The best shape of cluster for the ionic Hubbard model on the square lattice of staggered dimers at n = 1/3

Spin-½ electrons move on an infinite two-dimensional lattice with sites A and B in each cell. Each cell's bonds, with the far end's cell offset in brackets, are of three types:
  α (dimers): A–B, with t = 1
  β (between dimers): B–A(1,0), B–A(0,1), with t = 0.3
  γ (between dimers): B–A(1,1), with t = 0.3
Each site has four bonds.

  H = −Σ_bonds t T_ij + Σ_sites [U d_i + ε n_i],

with T_ij = Σ_σ (c†_iσ c_jσ + h.c.), n_i = n_i↑ + n_i↓ and d_i = n_i↑ n_i↓. Here U = 5; ε = −0.5 on A; ε = 0.5 on B. There are n = 1/3 electrons per site, or 2/3 per cell, and e is the ground-state energy per site.

Which of these clusters of five sites gives the highest lower bound on e? Sites are named by position, so B10 is site B of cell (1,0).
  (a) B00 A11 B11 B12 A22
  (b) A01 B01 B10 A11 A12
  (c) B00 B01 A11 B11 A21
  (d) A00 B00 A01 A10 A11
  (e) A00 B00 A01 A11 B11
  (f) A00 B00 B01 A11 B11
  (g) B01 B10 A11 B11 A12
  (h) A00 B00 A01 B01 A11
  (i) B00 A01 B01 A11 B11

Bounds are rounded outwards (lower ones down, upper ones up). Gaps come from the printed numbers.

Averaging a ground state over the lattice's symmetries keeps its energy and gives equivalent terms equal means. So if a cluster operator h has the same total coefficient, for each type of term, as one cell of H − μ Σ n_i, then 2e − (2/3)μ = ⟨h⟩, which is at least the lowest level λ of h over all sectors of particle number and Sᶻ. Each bound has its own best μ, and a cluster's means refer to a mixture of the lowest states of h with the right density. A cell has one α bond, two β bonds and one γ bond, so with the sites numbered as listed, equal weights are:
cluster | bonds | shape | weight of a bond (α, β, γ) | of a site (A, B)
(a) | α 23, β 45, γ 12 35 | path | 1, 2, 1/2 | 1/2, 1/3
(b) | α 12, β 24 34, γ 25 | tree | 1, 1, 1 | 1/3, 1/2
(c) | α 34, β 23 45, γ 13 | tree | 1, 1, 1 | 1/2, 1/3
(d) | α 12, β 23 24, γ 25 | star | 1, 1, 1 | 1/4, 1
(e) | α 12 45, β 23, γ 24 | tree | 1/2, 2, 1 | 1/3, 1/2
(f) | α 12 45, β 34, γ 24 | tree | 1/2, 2, 1 | 1/2, 1/3
(g) | α 34, β 13 23 45, γ 15 | 4-ring, one dangling site | 1, 2/3, 1 | 1/2, 1/3
(h) | α 12 34, β 23 45, γ 25 | 4-ring, one dangling site | 1/2, 1, 1 | 1/3, 1/2
(i) | α 23 45, β 12 34, γ 14 | 4-ring, one dangling site | 1/2, 1, 1 | 1/2, 1/3

Upper bounds come from trial states. Uncorrelated sites, filled at random so as to minimize just the on-site terms, have energy −1/6. A Hartree–Fock state in a doubled cell (local spins up to 0.22, hardly any net spin) gives e ≤ −0.4527. Separate strips holding 5/6 of the bonds, in matrix-product states of bond dimension 120, give e ≤ −0.4690. A gap is the distance from a lower bound to −0.4690, relative to the energy −1/6 + 0.4690 ≈ 0.3023 gained over the uncorrelated sites.

Each bound is at its best μ. N lists the particle numbers in one optimal mixture, with uncertified probabilities.
cluster | equal weights | optimized weights | gap | N | seconds
(a) | −0.7378 | −0.6208 | 50% | 1 (0.42), 2 (0.58) | 0.1
(b) | −0.7420 | −0.5986 | 43% | 1 (0.25), 2 (0.75) | 0.2
(c) | −0.7616 | −0.5999 | 43% | 1 (0.43), 2 (0.57) | 0.1
(d) | −0.6402 | −0.5943 | 41% | 1 (0.07), 2 (0.93) | 0.1
(e) | −0.6442 | −0.6002 | 43% | 1 (0.25), 2 (0.75) | 0.1
(f) | −0.6363 | −0.6096 | 47% | 1 (0.43), 2 (0.57) | <0.1
(g) | −0.7320 | −0.6034 | 44% | 1 (0.42), 2 (0.58) | 0.1
(h) | −0.6034 | −0.5942 | 41% | 1 (0.25), 2 (0.75) | 0.1
(i) | −0.6071 | −0.5967 | 42% | 1 (0.42), 2 (0.58) | 0.1

Cluster (h) is best either way. Reweighting helps (c) most, by 0.1617.

The weights of (a), at μ = −1.62, round to
  h = −T_23 − 0.6 T_45 − 0.05 T_12 − 0.25 T_35 + 2.11 d_2 + 2.89 d_5 + 0.26 d_1 + 3.98 d_3 + 0.76 d_4 + 0.65 n_2 + 0.47 n_5 + 0.04 n_1 + 1.39 n_3 + 0.69 n_4.
With 0, 1, 2, … electrons the lowest levels are about 0.00, −0.161, −0.162, −0.10, 0.20, 0.75, 1.72, 3.66, 6.98, 10.75, 16.48. The proved minimum gives e ≥ [−0.1617 − 1.62 × 2/3]/2 ≥ −0.6209. A separate certificate, not shown, has less rounded coefficients, and its own minimum over all particle numbers gives −0.6208.

For (h), at μ = −1.52, h is the sum over rows of the coefficient times the average of the operators.
operators | equal share | mean at equal shares (uncertified) | optimized coefficient, rounded
T_ij on α bonds, total −1:
  T_12 | 1/2 | 0.64 | −0.65
  T_34 | 1/2 | 0.63 | −0.35
T_ij on β bonds, total −0.6:
  T_23 | 1/2 | 0.68 | −0.49
  T_45 | 1/2 | 0.51 | −0.11
d_i on A, total 5:
  d_1 | 1/3 | 0.003 | 1.39
  d_3 | 1/3 | 0.01 | 2.29
  d_5 | 1/3 | 0.01 | 1.32
d_i on B, total 5:
  d_2 | 1/2 | 0.01 | 4.05
  d_4 | 1/2 | 0.002 | 0.95
n_i on A, total 1.02:
  n_1 | 1/3 | 0.38 | 0.37
  n_3 | 1/3 | 0.51 | 0.44
  n_5 | 1/3 | 0.37 | 0.21
n_i on B, total 2.02:
  n_2 | 1/2 | 0.29 | 1.51
  n_4 | 1/2 | 0.21 | 0.51
The terms that leave no choice add −0.3 T_25.
The levels are about 0.00, −0.176, −0.175, 0.15, 0.70, 1.67, 3.15, 4.84, 7.07, 10.31, 16.08. The proved minimum gives e ≥ [−0.1763 − 1.52 × 2/3]/2 ≥ −0.5949. A separate certificate with less rounded coefficients gives −0.5942. Equal weights let ⟨T_23⟩ exceed ⟨T_45⟩ by 0.17, and the optimum brings both to about 0.59.

The gap 0.1252 of (h) splits among the terms of H by the difference of their uncertified means:
term | coefficient per site | mean in the bound | in the best trial state | part of the gap
T_ij on α bonds | −0.5 | 0.6221 | 0.5876 | 0.017
T_ij on β bonds | −0.3 | 0.5893 | 0.2459 | 0.103
T_ij on γ bonds | −0.15 | 0.5821 | 0.3503 | 0.035
d_i on A | 2.5 | 0.0058 | 0.0024 | −0.009
d_i on B | 2.5 | 0.0037 | 0.0016 | −0.005
n_i on A | −0.25 | 0.4189 | 0.4510 | −0.008
n_i on B | 0.25 | 0.2478 | 0.2157 | −0.008

Two shapes can share H, each adding its own λ. Pairing (h) with (a), (b), (c), (d), (e), (f), (g) or (i) gains nothing at this precision.

Result: −0.5942 ≤ e ≤ −0.4690, a gap of 41%. The lower bound comes from the separate certificate for cluster (h). The best mean-field energy found, −0.4527, is too high by 0.0163 to 0.1415.

With U set to zero, the optimized bounds become (a) −0.6549, (b) −0.6549, (c) −0.6549, (d) −0.6549, (e) −0.6549, (f) −0.6549, (g) −0.6549, (h) −0.6549 and (i) −0.6549, so now (a), (b), (c), (d), (e), (f), (g), (h) and (i) tie for best.